Li₃He¹⁰⁺ as an irregular planar cluster: a lower bound from the local energy of a combination of Slater functions

An electron moves around these fixed nuclei, with positions (x, y, z) in bohr:
  1: charge 2 at (−0.56, −0.07, 0)
  2: charge 3 at (−0.05, −0.14, 0)
  3: charge 3 at (−0.11, 0.23, 0)
  4: charge 3 at (0.32, −0.06, 0)
E is the ground-state energy. In atomic units, without the constant repulsion between the nuclei, H = −∇²/2 + V, where V is the sum over the nuclei of −(charge)/(distance from the nucleus). Write Δ for ∇².
A variational calculation with many Gaussians gives E ≈ −23.73 (computed). The task is to prove a lower bound without a basis set.

Terms that are alike share a coefficient, and are written as sums:
  Σ is over all the nuclei
  Σ_A is over nucleus 1
  Σ_B is over nucleus 2
  Σ_C is over nucleus 3
  Σ_D is over nucleus 4
  Σ_K is over the pair (2, 3), 0.37 apart
  Σ_L is over the pair (2, 4), 0.38 apart
  Σ_M is over the pair (1, 2), 0.51 apart
  Σ_N is over the pair (3, 4), 0.52 apart
  Σ_O is over the pair (1, 3), 0.54 apart
  Σ_T is over the triple (2, 3, 4)
  Σ_U is over the triple (1, 2, 3)
Inside a sum, a, b and d are the electron's distances from the first, second and third nucleus. So |∇a| = 1 and Δa = 2/a, and c = ∇a·∇b is the cosine of the angle between the directions to the two nuclei. Also r² = x² + y² + z².

For a positive function P, which may have cusps but no kink across a surface, the local energy of φ = P is
  W = Hφ/φ = V − ΔP/(2P).
For any state ψ, integration by parts gives ⟨ψ|H − W|ψ⟩ = ∫|∇ψ − ψ∇φ/φ|²/2 ≥ 0, so E ≥ inf W (Barta's inequality). If P is a linear combination of fixed functions, W ≥ a given bound is one linear constraint on the coefficients for each point, so the best bound comes from linear programs, and needs no integrals. Only a few constraints are active. Adding a multiple of f to P changes W at the rate ((V − W)f − Δf/2)/P. The sum of these rates, weighted by the active constraints' Lagrange multipliers, is the rate at which the best bound starts to change, so it gives the coefficient's sign. The exception is an f that outgrows P far away, as a negative coefficient would then make P negative. Limits are for ε → 0⁺. Where W diverges, the constraint is that its leading coefficient is not negative, and the rates are those of that coefficient. The rates use the printed coefficients. Multipliers and optimized values are only computed. The multipliers add up to 1, apart from those where W diverges, and negligible ones are left out. “Proved” means that P > 0 and W ≥ the bound were verified for all configurations by interval arithmetic on boxes, with 1/r as a coordinate far away, and with each pole bounded through its coefficient. Proved bounds are rounded down, and the gaps and their percentages come from the bounds and E as printed.

Far away, W tends to −k²/2 if P falls off as exp(−kr), so the bound can only approach E if k ≤ √(−2E) ≈ 6.89. Start with equal orbitals on all the nuclei, P = Σ(exp(−6.3a)). At a nucleus, W has a pole with coefficient 6.3/P minus the charge. For one nucleus of each kind:
  nucleus 1: P ≈ 1.076, coefficient 3.855
  nucleus 2: P ≈ 1.225, coefficient 2.143
  nucleus 3: P ≈ 1.166, coefficient 2.403
  nucleus 4: P ≈ 1.134, coefficient 2.556
No pole is negative, and E ≥ −34 is proved, which leaves a gap of 10 to the computed E. W is lowest at (0.06, 0.05, 0), 0.22 from nucleus 2, which is constraint (1).

Each new term comes from a scan of simple ones, with exponents and constants sized from the variational calculation. Every candidate in turn is added, with all the coefficients roughly optimized, and is set aside if that fails or makes them very large. One of the rest is picked by how close its bound comes to the computed E, with a penalty for a long formula. The other candidates shown are sampled afterwards, favouring those that gain, but leaving out any that beat it or nearly tie. Pairs of the candidates shown are tried too, though some may be skipped. A pair is kept only if it looks clearly better than those tried that include the term picked and have no tiny coefficient. The search also tries dropping a term that it added earlier. These tries are reported only when they are adopted.

Round 1. About 190 candidates are tried for a term βf, including these:
  f = Σ_O((a² − b²) exp(−10a)), Δf = Σ_O((−60a + 20b²/a + 100a² − 100b² + 40bc) exp(−10a)).
  f = Σ_A(exp(−6.3a)/(1 + a)), Δf = Σ_A((−12.6/(a(1 + a)) + 39.69/(1 + a) − 2/(a(1 + a)²) + 12.6/(1 + a)² + 2/(1 + a)³) exp(−6.3a)).
  f = Σ_K(exp(−6.3b)/(1 + a)), Δf = Σ_K((−12.6/(b(1 + a)) + 39.69/(1 + a) − 2/(a(1 + a)²) + 12.6c/(1 + a)² + 2/(1 + a)³) exp(−6.3b)).
  f = Σ_M(exp(−5a − 5b)), Δf = Σ_M((−10/a − 10/b + 50 + 50c) exp(−5a − 5b)).
  f = Σ_L(exp(−6.3b)/(0.3 + a)), Δf = Σ_L((−12.6/(b(0.3 + a)) + 39.69/(0.3 + a) − 2/(a(0.3 + a)²) + 12.6c/(0.3 + a)² + 2/(0.3 + a)³) exp(−6.3b)).
  f = exp(−6.3√(0.1 + r²)), Δf = (39.69r²/(0.1 + r²) + 6.3r²/((0.1 + r²)√(0.1 + r²)) − 18.9/√(0.1 + r²)) exp(−6.3√(0.1 + r²)).
  f = Σ_K(exp(−6.3b)/(0.3 + a)), Δf = Σ_K((−12.6/(b(0.3 + a)) + 39.69/(0.3 + a) − 2/(a(0.3 + a)²) + 12.6c/(0.3 + a)² + 2/(0.3 + a)³) exp(−6.3b)).
With all the coefficients optimized again:
  f | rate at (1) | best β | bound
  Σ_O((a² − b²) exp(−10a)) | −0.0096 | no gain (meaning under about 1% of what is left to gain)
  Σ_A(exp(−6.3a)/(1 + a)) | −0.33 | −0.78 | −33.7
  Σ_K(exp(−6.3b)/(1 + a)) | 1.2 | 0.52 | −33.8
  Σ_M(exp(−5a − 5b)) | −0.36 | −0.57 | −33.8
  Σ_L(exp(−6.3b)/(0.3 + a)) | 1.7 | 0.13 | −33.9
  exp(−6.3√(0.1 + r²)) | 4.3 | 6.8 | −27.9
  Σ_K(exp(−6.3b)/(0.3 + a)) | 5.3 | 0.31 | −33.5
Keep exp(−6.3√(0.1 + r²)), so that P = Σ(exp(−6.3a)) + β exp(−6.3√(0.1 + r²)).
With β = 6.8, E ≥ −27.9 is proved, which leaves a gap of 4.2.
At the optimum, the active constraints are:
  (1) (−0.32, 0.07, 0), 0.26 from nucleus 3: multiplier 0.93
  (2) (−0.04, −0.1, 0), 0.041 from nucleus 2: multiplier 0.07

Round 2. About 190 candidates are tried for a term γf, including these:
  f = y² exp(−10√(0.1 + r²)), Δf = (2 + 100r²y²/(0.1 + r²) + 10r²y²/((0.1 + r²)√(0.1 + r²)) − 70y²/√(0.1 + r²)) exp(−10√(0.1 + r²)).
  f = Σ_M(b² exp(−6.3a)), Δf = Σ_M((6 − 12.6b²/a + 39.69b² − 25.2bc) exp(−6.3a)). It outgrows P far away, so γ ≥ 0.
  f = Σ_D(exp(−20a)), Δf = Σ_D((400 − 40/a) exp(−20a)).
  f = x² exp(−6.3√(0.1 + r²))/(0.1 + r²), Δf = (2/(0.1 + r²) − 44.1x²/((0.1 + r²)√(0.1 + r²)) − 14x²/(0.1 + r²)² + 39.69r²x²/(0.1 + r²)² + 31.5r²x²/((0.1 + r²)²√(0.1 + r²)) + 8r²x²/(0.1 + r²)³) exp(−6.3√(0.1 + r²)).
  f = z² exp(−10√(0.1 + r²)), Δf = (2 + 100r²z²/(0.1 + r²) + 10r²z²/((0.1 + r²)√(0.1 + r²)) − 70z²/√(0.1 + r²)) exp(−10√(0.1 + r²)).
  f = Σ_D(exp(−10a)), Δf = Σ_D((100 − 20/a) exp(−10a)).
With all the coefficients optimized again:
  f | rates at (1), (2) | weighted sum | best γ | bound
  y² exp(−10√(0.1 + r²)) | −0.0095, −0.013 | −0.0097 | −55 | −27.4
  Σ_M(b² exp(−6.3a)) | −0.94, −0.061 | −0.88 | no gain
  Σ_D(exp(−20a)) | −0.00042, −0.081 | −0.0061 | no gain
  x² exp(−6.3√(0.1 + r²))/(0.1 + r²) | 0.96, −0.54 | 0.86 | 1.5 | −26.7
  z² exp(−10√(0.1 + r²)) | −0.012, −0.019 | −0.012 | −62 | −27.1
  Σ_D(exp(−10a)) | −0.064, −1.3 | −0.15 | no gain
Keep x² exp(−6.3√(0.1 + r²))/(0.1 + r²), so that P = Σ(exp(−6.3a)) + β exp(−6.3√(0.1 + r²)) + γx² exp(−6.3√(0.1 + r²))/(0.1 + r²).
With γ = 1.5 and β = 5.4, E ≥ −26.8 is proved, which leaves a gap of 3.1.
At the optimum, the active constraints are:
  (1) (−0.09, 0.12, 0), 0.11 from nucleus 3: multiplier 0.71
  (2) (−0.33, 0.11, 0), 0.25 from nucleus 3: multiplier 0.17
  (3) (0.146, −0.155, 0), 0.20 from nuclei 2 and 4: multiplier 0.12

Round 3. About 190 candidates are tried for a term δf, including these:
  f = Σ_A(exp(−6.3a)), Δf = Σ_A((39.69 − 12.6/a) exp(−6.3a)).
  f = Σ_T(abd exp(−2.1a − 2.1b − 2.1d)). It outgrows P far away, so δ ≥ 0.
  f = Σ_N(b exp(−6.3a)), Δf = Σ_N((2/b − 12.6b/a + 39.69b − 12.6c) exp(−6.3a)). It outgrows P far away, so δ ≥ 0.
  f = Σ_K(a² exp(−6.3b)), Δf = Σ_K((6 − 12.6a²/b + 39.69a² − 25.2ac) exp(−6.3b)). It outgrows P far away, so δ ≥ 0.
  f = Σ_D(exp(−10a)).
  f = Σ_T(exp(−2.1a − 2.1b − 2.1d)).
With all the coefficients optimized again:
  f | rates at (1), (2), (3) | weighted sum | best δ | bound
  Σ_A(exp(−6.3a)) | −0.87, −0.58, −0.24 | −0.75 | −0.54 | −26.50
  Σ_T(abd exp(−2.1a − 2.1b − 2.1d)) | −0.090, −0.0076, −0.043 | −0.070 | no gain
  Σ_N(b exp(−6.3a)) | 0.23, 0.93, −0.44 | 0.27 | no gain
  Σ_K(a² exp(−6.3b)) | −1.9, −0.34, −0.10 | −1.4 | no gain
  Σ_D(exp(−10a)) | −0.41, −0.061, −1.5 | −0.48 | −0.22 | −26.63
  Σ_T(exp(−2.1a − 2.1b − 2.1d)) | 0.92, −0.23, 1.1 | 0.75 | 2.3 | −25.98
Keep Σ_T(exp(−2.1a − 2.1b − 2.1d)), so that P = Σ(exp(−6.3a)) + β exp(−6.3√(0.1 + r²)) + γx² exp(−6.3√(0.1 + r²))/(0.1 + r²) + δ Σ_T(exp(−2.1a − 2.1b − 2.1d)).
With δ = 2, γ = 3.3 and β = 4, E ≥ −26.1 is proved, which leaves a gap of 2.4.

Round 4. So far k = 6.3. Try other values in P = Σ(exp(−ka)) + β exp(−k√(0.1 + r²)) + γx² exp(−k√(0.1 + r²))/(0.1 + r²) + δ Σ_T(exp(−ka/3 − kb/3 − kd/3)), with k/3 rounded up to two digits, optimizing the coefficients for each:
  k = 4.9: −28.24
  k = 5.5: −26.95
  k = 5.9: −26.17
  k = 6.3: −25.98
  k = 6.4: −26.04
  k = 6.8: −26.49
So k stays at 6.3.

Round 5. About 180 candidates are tried for a term ηf, including these:
  f = Σ_K(b² exp(−6.3a)), Δf = Σ_K((6 − 12.6b²/a + 39.69b² − 25.2bc) exp(−6.3a)). It outgrows P far away, so η ≥ 0.
  f = exp(−10√(0.3 + r²)), Δf = (100r²/(0.3 + r²) + 10r²/((0.3 + r²)√(0.3 + r²)) − 30/√(0.3 + r²)) exp(−10√(0.3 + r²)).
  f = Σ_O((a − b) exp(−6.3a)), Δf = Σ_O((2/a − 12.6(a − b)/a − 2/b + 12.6(c − 1) + 39.69(a − b)) exp(−6.3a)).
  f = Σ_B(exp(−6.3a)), Δf = Σ_B((39.69 − 12.6/a) exp(−6.3a)).
  f = Σ_L(exp(−6.3a)/(1 + b)), Δf = Σ_L((−12.6/(a(1 + b)) + 39.69/(1 + b) − 2/(b(1 + b)²) + 12.6c/(1 + b)² + 2/(1 + b)³) exp(−6.3a)).
  f = Σ_U(abd exp(−2.1a − 2.1b − 2.1d)). It outgrows P far away, so η ≥ 0.
  f = Σ_O(exp(−5a − 5b)), Δf = Σ_O((−10/a − 10/b + 50 + 50c) exp(−5a − 5b)).
With all the coefficients optimized again:
  f | best η | bound
  Σ_K(b² exp(−6.3a)) | 0.091 | −25.92
  exp(−10√(0.3 + r²)) | 40 | −25.93
  Σ_O((a − b) exp(−6.3a)) | 1.2 | −25.47
  Σ_B(exp(−6.3a)) | 0.23 | −25.77
  Σ_L(exp(−6.3a)/(1 + b)) | 0.27 | −25.78
  Σ_U(abd exp(−2.1a − 2.1b − 2.1d)) | no gain
  Σ_O(exp(−5a − 5b)) | 0.16 | −25.87
Keep Σ_O((a − b) exp(−6.3a)), so that P = Σ(exp(−6.3a)) + β exp(−6.3√(0.1 + r²)) + γx² exp(−6.3√(0.1 + r²))/(0.1 + r²) + δ Σ_T(exp(−2.1a − 2.1b − 2.1d)) + η Σ_O((a − b) exp(−6.3a)).
With η = 1.1, δ = 2.5, γ = 1.9 and β = 4.6, E ≥ −25.51 is proved, which leaves a gap of 1.8.

Round 6. About 180 candidates are tried for a term ζf, including these:
  f = Σ_A(a exp(−20a)), Δf = Σ_A((2/a − 80 + 400a) exp(−20a)).
  f = Σ_L(exp(−5.04a − 1.26b)), Δf = Σ_L((−10.08/a − 2.52/b + 1.5876(17 + 8c)) exp(−5.04a − 1.26b)).
  f = Σ_A(a exp(−10a)), Δf = Σ_A((2/a − 40 + 100a) exp(−10a)).
  f = Σ_N(exp(−6.3b)/(0.3 + a)), Δf = Σ_N((−12.6/(b(0.3 + a)) + 39.69/(0.3 + a) − 2/(a(0.3 + a)²) + 12.6c/(0.3 + a)² + 2/(0.3 + a)³) exp(−6.3b)).
With all the coefficients optimized again:
  f | best ζ | bound
  Σ_A(a exp(−20a)) | no gain
  Σ_L(exp(−5.04a − 1.26b)) | 0.24 | −25.27
  Σ_A(a exp(−10a)) | no gain
  Σ_N(exp(−6.3b)/(0.3 + a)) | −0.20 | −25.21
Keep Σ_N(exp(−6.3b)/(0.3 + a)), so that P = Σ(exp(−6.3a)) + β exp(−6.3√(0.1 + r²)) + γx² exp(−6.3√(0.1 + r²))/(0.1 + r²) + δ Σ_T(exp(−2.1a − 2.1b − 2.1d)) + η Σ_O((a − b) exp(−6.3a)) + ζ Σ_N(exp(−6.3b)/(0.3 + a)).
With ζ = −0.2, η = 1.1, δ = 2.4, γ = 2.1 and β = 4.9, E ≥ −25.27 is proved, which leaves a gap of 1.5.

Round 7. About 180 candidates are tried for a term κf, including these:
  f = Σ_C(a exp(−6.3a)), Δf = Σ_C((2/a − 25.2 + 39.69a) exp(−6.3a)). It outgrows P far away, so κ ≥ 0.
  f = Σ_C(a exp(−10a)), Δf = Σ_C((2/a − 40 + 100a) exp(−10a)).
  f = Σ_K(b² exp(−6.3a)). It outgrows P far away, so κ ≥ 0.
  f = Σ_O(exp(−6.3a)/(1 + b)), Δf = Σ_O((−12.6/(a(1 + b)) + 39.69/(1 + b) − 2/(b(1 + b)²) + 12.6c/(1 + b)² + 2/(1 + b)³) exp(−6.3a)).
  f = Σ_O(exp(−6.3a)/(0.3 + b)), Δf = Σ_O((−12.6/(a(0.3 + b)) + 39.69/(0.3 + b) − 2/(b(0.3 + b)²) + 12.6c/(0.3 + b)² + 2/(0.3 + b)³) exp(−6.3a)).
  f = y² exp(−10√(0.1 + r²)).
With all the coefficients optimized again:
  f | best κ | bound
  Σ_C(a exp(−6.3a)) | no gain
  Σ_C(a exp(−10a)) | −0.47 | −25.19
  Σ_K(b² exp(−6.3a)) | 0.25 | −25.00
  Σ_O(exp(−6.3a)/(1 + b)) | −0.25 | −25.20
  Σ_O(exp(−6.3a)/(0.3 + b)) | −0.12 | −25.19
  y² exp(−10√(0.1 + r²)) | 14 | −24.93
Keep y² exp(−10√(0.1 + r²)), so that P = Σ(exp(−6.3a)) + β exp(−6.3√(0.1 + r²)) + γx² exp(−6.3√(0.1 + r²))/(0.1 + r²) + δ Σ_T(exp(−2.1a − 2.1b − 2.1d)) + η Σ_O((a − b) exp(−6.3a)) + ζ Σ_N(exp(−6.3b)/(0.3 + a)) + κy² exp(−10√(0.1 + r²)).
With κ = 13, ζ = −0.23, η = 1.1, δ = 2.4, γ = 2.5 and β = 4, E ≥ −24.96 is proved, which leaves a gap of 1.2.

In all, P = Σ(exp(−6.3a)) + 4 exp(−6.3√(0.1 + r²)) + 2.5x² exp(−6.3√(0.1 + r²))/(0.1 + r²) + 2.4 Σ_T(exp(−2.1a − 2.1b − 2.1d)) + 1.1 Σ_O((a − b) exp(−6.3a)) − 0.23 Σ_N(exp(−6.3b)/(0.3 + a)) + 13y² exp(−10√(0.1 + r²))
gives E ≥ −24.96. The gap is 5.2% of the binding energy, −E.